A waveguide of width 5 with two bulges

x | 0 | 4 | 6 | 9 | 12 | 16 | 19 | 22 | 24
ceiling | 5 | 7 | 5 | 4 | 5 | 6 | 3 | 3 | 5
floor | 0 | 0 | 0 | 0 | 0 | 0 | 0 | 0 | 0

Two hard walls run straight between these heights, and level beyond them. Bound the eigenvalues λₙ of −∇² below the continuum.

Bounds are rounded outwards (lower ones down, upper ones up). Gaps and percentages come from the printed numbers.

The continuum's edge is π²/25 = 0.3947842. A cross-section of width w costs at least V = π²/w², so the lowest level of −f″ + Vf is a lower bound. Trial states f(x) times the local transverse ground state instead see W = V + (π²(a² + ab + b²)/3 + (a − b)²/4)/w², where a and b are the floor's and ceiling's slopes. So every level of −f″ + Wf is an upper bound (Born–Huang).

x | w | a, b | Ww²
0 to 4 | 5 to 7 | 0, 1/2 | 13π²/12 + 1/16 = 10.75
4 to 6 | 7 to 5 | 0, −1 | 4π²/3 + 1/4 = 13.41
6 to 9 | 5 to 4 | 0, −1/3 | 28π²/27 + 1/36 = 10.26
9 to 12 | 4 to 5 | 0, 1/3 | 28π²/27 + 1/36 = 10.26
12 to 16 | 5 to 6 | 0, 1/4 | 49π²/48 + 1/64 = 10.09
16 to 19 | 6 to 3 | 0, −1 | 4π²/3 + 1/4 = 13.41
19 to 22 | 3 | 0, 0 | π² = 9.870
22 to 24 | 3 to 5 | 0, 1 | 4π²/3 + 1/4 = 13.41

At the energy edge − κ², the solution that decays on the left starts with f′/f = κ. By Sturm, a level lies lower exactly if f has a node or ends with f′/f < −κ. In unit steps, integrate with each step's least V at κ = 0.28, and with its largest W at κ = 0. The integration carries unrounded values.

to x | w there | least V | f′/f | largest W | f′/f
1 | 11/2 | 0.326 | 0.227 | 0.430 | 0.035
2 | 6 | 0.274 | 0.149 | 0.356 | −0.005
3 | 13/2 | 0.234 | 0.056 | 0.299 | −0.104
4 | 7 | 0.201 | −0.060 | 0.255 | −0.283
5 | 6 | 0.201 | −0.192 | 0.372 | −0.426
6 | 5 | 0.274 | −0.292 | 0.536 | −0.491
7 | 14/3 | 0.395 | −0.301 | 0.471 | −0.799
8 | 13/3 | 0.453 | −0.238 | 0.547 | −2.739
9 | 4 | 0.526 | −0.055 | 0.641 | node
10 | 13/3 | 0.526 | 0.149 | 0.641 | –
11 | 14/3 | 0.453 | 0.245 | 0.547 | –
12 | 5 | 0.395 | 0.259 | 0.471 | –
13 | 21/4 | 0.358 | 0.239 | 0.404 | –
14 | 11/2 | 0.326 | 0.201 | 0.366 | –
15 | 23/4 | 0.299 | 0.152 | 0.334 | –
16 | 6 | 0.274 | 0.095 | 0.305 | –
17 | 5 | 0.274 | 0.047 | 0.536 | –
18 | 4 | 0.395 | 0.118 | 0.838 | –
19 | 3 | 0.617 | 0.354 | 1.490 | –
20 | 3 | 1.097 | 0.763 | 1.097 | –
21 | 3 | 1.097 | 0.861 | 1.097 | –
22 | 3 | 1.097 | 0.880 | 1.097 | –
23 | 4 | 0.617 | 0.640 | 1.490 | –
24 | 5 | 0.395 | 0.441 | 0.838 | –

The first ends above −0.28 with no node, so no level is below 0.3163. The second has a node, so a level lies below the edge. These and finer steps give these levels, where with V only the first is a bound:

step | levels with V | with W
1 | 0.3201 | 0.394338
1/4 | 0.3369 | 0.3812
1/32 | 0.3423 | 0.3761

Cutting off a lead 1.5 widths down with a Robin wall of coefficient κ leaves a tail that costs at least its threshold minus κ². So λₙ is at least the smaller of that and the cut region's n-th level, which finite elements bound by Lehmann–Goerisch. The same functions, with tails that decay at the rate κ, give upper bounds. Binding is the edge minus the upper bound.

n | κ | lower | upper | binding/edge | gap/binding
1 | 0.1794 | 0.362565 | 0.362567 | 8.16% | 0.0062%

Neumann cuts at x = 0 and 24 leave level 2 at or above 0.4455, so exactly one level lies below the edge. Of the binding energy of λ₁, in steps of 1/32, V gives 163%, and W gives 58%.